The best shape of cluster for the t–J model on the face-centred cubic lattice at n = 5/6

Spin-½ electrons move on an infinite three-dimensional lattice, and the operators c are projected so that no site is doubly occupied. The bond vectors, in the lattice basis, are (1,0,0), (0,1,0), (0,0,1), (1,0,−1), (1,−1,0), (0,1,−1). Each site has twelve bonds.

  H = Σ_bonds [−t T_ij + J(S_i·S_j − (1/4) n_i n_j)],

with T_ij = Σ_σ (c†_iσ c_jσ + h.c.), n_i = n_i↑ + n_i↓ and S_i the spin at i. Here t = −1 and J = 0.4. There are n = 5/6 electrons per site, and e is the ground-state energy per site.

Which of these clusters of eight sites gives the highest lower bound on e? Sites are named by position, so 100 is the site at (1,0,0).
  (a) 011 012 013 102 111 121 200 201
  (b) 021 022 030 103 111 112 121 212
  (c) 010 011 012 020 110 120 200 201
  (d) 011 012 020 110 111 120 121 200
  (e) 011 012 101 111 112 120 201 211
  (f) 010 011 012 020 021 100 101 111
  (g) 000 001 002 010 011 100 101 110
  (h) 011 012 020 021 101 110 111 120
  (i) 002 003 011 012 101 102 110 111

Bounds are rounded outwards (lower ones down, upper ones up). Gaps come from the printed numbers.

Averaging a ground state over the lattice's symmetries keeps its energy and gives equivalent terms equal means. So if a cluster operator h has the same total coefficient, for each type of term, as one cell of H − μ Σ n_i, then e − (5/6)μ = ⟨h⟩, which is at least the lowest level λ of h over all sectors of particle number and Sᶻ. Each bound has its own best μ, and a cluster's means refer to a mixture of the lowest states of h with the right density. A cell has six bonds, so with the sites numbered as listed, equal weights are:
cluster | bonds | shape | weight of a bond | of a site
(a) | 12 15 23 24 25 45 48 56 58 78 | three triangles, three dangling sites | 3/5 | 1/8
(b) | 12 13 15 17 26 27 46 56 57 67 68 | four triangles, three dangling sites | 6/11 | 1/8
(c) | 12 14 15 23 24 25 45 46 56 57 78 | five triangles, three dangling sites | 6/11 | 1/8
(d) | 12 13 14 15 25 34 36 45 46 48 56 57 67 | six triangles, one dangling site | 6/13 | 1/8
(e) | 12 13 14 24 25 34 37 45 46 47 48 58 78 | six triangles, one dangling site | 6/13 | 1/8
(f) | 12 14 16 23 24 25 27 28 35 38 45 58 67 78 | seven triangles, 4-ring | 3/7 | 1/8
(g) | 12 14 16 23 24 25 26 27 35 37 45 46 48 57 58 67 68 78 | 14 triangles | 1/3 | 1/8
(h) | 12 13 14 15 16 17 24 27 34 36 38 47 48 56 57 67 68 78 | 14 triangles | 1/3 | 1/8
(i) | 12 13 14 15 16 24 26 34 35 37 38 46 48 56 57 58 68 78 | 14 triangles | 1/3 | 1/8

Upper bounds come from trial states. Uncorrelated sites, filled at random, have energy −5/12. A Fermi sea with one fixed spin direction on each site in a tripled cell (a net spin of 0.18 per site, densities that differ by up to 0.18 on equivalent sites) gives e ≤ −1.1489. Separate rods holding 13/24 of the bonds, in matrix-product states of bond dimension 120, give e ≤ −1.1480. A gap is the distance from a lower bound to −1.1489, relative to the energy −5/12 + 1.1489 ≈ 0.7322 gained over the uncorrelated sites.

Each bound is at its best μ. N lists the particle numbers in one optimal mixture, with uncertified probabilities.
cluster | equal weights | optimized weights | gap | N | seconds
(a) | −2.6940 | −2.3037 | 158% | 6 (0.33), 7 (0.67) | 4
(b) | −2.5440 | −2.1706 | 140% | 6 (0.33), 7 (0.67) | 1
(c) | −2.5988 | −2.1803 | 141% | 6 (0.332), 7 (0.667), others (0.001) | 7
(d) | −2.3694 | −2.1296 | 134% | 6 (0.33), 7 (0.67) | 2
(e) | −2.3391 | −2.1692 | 139% | 5 (0.01), 6 (0.32), 7 (0.67) | 0.7
(f) | −2.3019 | −2.1161 | 132% | 6 (0.330), 7 (0.668), others (0.002) | 6
(g) | −2.0536 | −1.9723 | 112% | 6 (0.33), 7 (0.67) | 0.9
(h) | −2.0534 | −1.9635 | 111% | 6 (0.33), 7 (0.67) | 1
(i) | −2.0791 | −1.9772 | 113% | 6 (0.33), 7 (0.67) | 0.5

Cluster (h) is best either way. Here a cluster with more bonds always gives the better optimized bound. Reweighting helps (c) most, by 0.4185.

The weights of (a), at μ = 5.08, round to
  h = 0.52 T_12 + 0.52 T_15 + 0.28 T_23 + 0.91 T_24 + 0.84 T_25 + 0.8 T_45 + 0.7 T_48 + 0.37 T_56 + 0.78 T_58 + 0.28 T_78 + 0.24 S_1·S_2 + 0.22 S_1·S_5 + 0.01 S_2·S_3 + 0.3 S_2·S_4 + 0.51 S_2·S_5 + 0.62 S_4·S_5 + 0.28 S_4·S_8 − 0.03 S_5·S_6 + 0.24 S_5·S_8 + 0.01 S_7·S_8 − 0.7 n_1 n_2 − 0.12 n_1 n_5 + 0.61 n_2 n_3 − 0.83 n_2 n_4 + 0.05 n_2 n_5 − 0.61 n_4 n_5 − 0.43 n_4 n_8 + 0.81 n_5 n_6 + 0.19 n_5 n_8 + 0.43 n_7 n_8 + 0.38 n_1 − 0.59 n_2 − 0.68 n_3 + 0.54 n_4 − 2.19 n_5 − 0.88 n_6 − 0.53 n_7 − 1.13 n_8.
With 0, 1, 2, … electrons the lowest levels are about 0.00, −2.95, −4.67, −5.73, −6.24, −6.490, −6.537, −6.539, −6.33. The proved minimum gives e ≥ −6.5387 + 5.08 × 5/6 ≥ −2.3054. A separate certificate, not shown, has less rounded coefficients, and its own minimum over all particle numbers gives −2.3037.

The weights of (g), at μ = 4.73, round to
  h = 0.44(T_12 + T_23)/2 + 0.78(T_14 + T_16 + T_35 + T_37)/4 + 2(T_24 + T_25 + T_26 + T_27)/4 + 0.71(T_45 + T_67)/2 + 0.77(T_46 + T_57)/2 + 1.3(T_48 + T_58 + T_68 + T_78)/4 + 0.02(S_1·S_2 + S_2·S_3)/2 + 0.24(S_1·S_4 + S_1·S_6 + S_3·S_5 + S_3·S_7)/4 + 0.89(S_2·S_4 + S_2·S_5 + S_2·S_6 + S_2·S_7)/4 + 0.35(S_4·S_5 + S_6·S_7)/2 + 0.43(S_4·S_6 + S_5·S_7)/2 + 0.47(S_4·S_8 + S_5·S_8 + S_6·S_8 + S_7·S_8)/4 − 0.22(n_1 n_2 + n_2 n_3)/2 − 1.03(n_1 n_4 + n_1 n_6 + n_3 n_5 + n_3 n_7)/4 − 0.64(n_2 n_4 + n_2 n_5 + n_2 n_6 + n_2 n_7)/4 + 0.68(n_4 n_5 + n_6 n_7)/2 − 0.3(n_4 n_6 + n_5 n_7)/2 + 0.91(n_4 n_8 + n_5 n_8 + n_6 n_8 + n_7 n_8)/4 + 0.73(n_1 + n_3)/2 − 0.48 n_2 − 3.47(n_4 + n_5 + n_6 + n_7)/4 − 1.51 n_8.
The levels are about 0.00, −1.90, −3.35, −4.56, −5.57, −5.76, −5.915, −5.915, −5.874. The proved minimum gives e ≥ −5.9154 + 4.73 × 5/6 ≥ −1.9738. A separate certificate with less rounded coefficients gives −1.9723.

For (h), at μ = 4.43, h is the sum over rows of the coefficient times the average of the operators.
operators | equal share | mean at equal shares (uncertified) | optimized coefficient, rounded
T_ij, total 6:
  T_12, T_15, T_27, T_57 | 2/9 | −0.19 | 1.06
  T_13, T_78 | 1/9 | −0.27 | 0.68
  T_14, T_16, T_47, T_67 | 2/9 | −0.30 | 1.87
  T_17 | 1/18 | −0.30 | 0.57
  T_24, T_56 | 1/9 | −0.17 | 0.42
  T_34, T_36, T_48, T_68 | 2/9 | −0.26 | 1.16
  T_38 | 1/18 | −0.31 | 0.24
S_i·S_j, total 2.4:
  S_1·S_2, S_1·S_5, S_2·S_7, S_5·S_7 | 2/9 | −0.13 | 0.3
  S_1·S_3, S_7·S_8 | 1/9 | −0.22 | 0.29
  S_1·S_4, S_1·S_6, S_4·S_7, S_6·S_7 | 2/9 | 0.08 | 0.8
  S_1·S_7 | 1/18 | 0.09 | 0.31
  S_2·S_4, S_5·S_6 | 1/9 | −0.23 | 0.13
  S_3·S_4, S_3·S_6, S_4·S_8, S_6·S_8 | 2/9 | −0.08 | 0.49
  S_3·S_8 | 1/18 | 0.07 | 0.08
n_i n_j, total −0.6:
  n_1 n_2, n_1 n_5, n_2 n_7, n_5 n_7 | 2/9 | 0.70 | −0.95
  n_1 n_3, n_7 n_8 | 1/9 | 0.62 | 0.69
  n_1 n_4, n_1 n_6, n_4 n_7, n_6 n_7 | 2/9 | 0.62 | −0.47
  n_1 n_7 | 1/18 | 0.59 | −0.43
  n_2 n_4, n_5 n_6 | 1/9 | 0.73 | −0.71
  n_3 n_4, n_3 n_6, n_4 n_8, n_6 n_8 | 2/9 | 0.64 | 1.07
  n_3 n_8 | 1/18 | 0.65 | 0.2
n_i, total −4.43:
  n_1, n_7 | 1/4 | 0.79 | −0.83
  n_2, n_5 | 1/4 | 0.91 | 1.07
  n_3, n_8 | 1/4 | 0.82 | −3.14
  n_4, n_6 | 1/4 | 0.81 | −1.53
The levels are about 0.00, −1.93, −3.43, −4.43, −5.34, −5.55, −5.656, −5.658, −5.54. The proved minimum gives e ≥ −5.6580 + 4.43 × 5/6 ≥ −1.9664. A separate certificate with less rounded coefficients gives −1.9635. Equal weights let ⟨S_1·S_7⟩ exceed ⟨S_2·S_4⟩ by 0.32, and the optimum brings both to about −0.07.

The gap 0.8146 of (h) splits among the terms of H by the difference of their uncertified means:
term | coefficient per site | mean in the bound | in the best trial state | part of the gap
T_ij | 6 | −0.23352 | −0.12048 | 0.6782
S_i·S_j | 2.4 | −0.06544 | −0.00627 | 0.1420
n_i n_j | −0.6 | 0.67548 | 0.68501 | −0.0057
These approximate parts add up to 0.8145.

Two shapes can share H, each adding its own λ. Pairing (h) with (a), (b), (c), (d), (e), (f), (g) or (i) gains nothing at this precision.

Result: −1.9635 ≤ e ≤ −1.1489, a gap of 111%. The lower bound comes from the separate certificate for cluster (h).

With J tripled, the optimized bounds become (a) −3.7370, (b) −3.5996, (c) −3.6377, (d) −3.5174, (e) −3.4831, (f) −3.4981, (g) −3.2852, (h) −3.2748 and (i) −3.3044, so the lead is unchanged.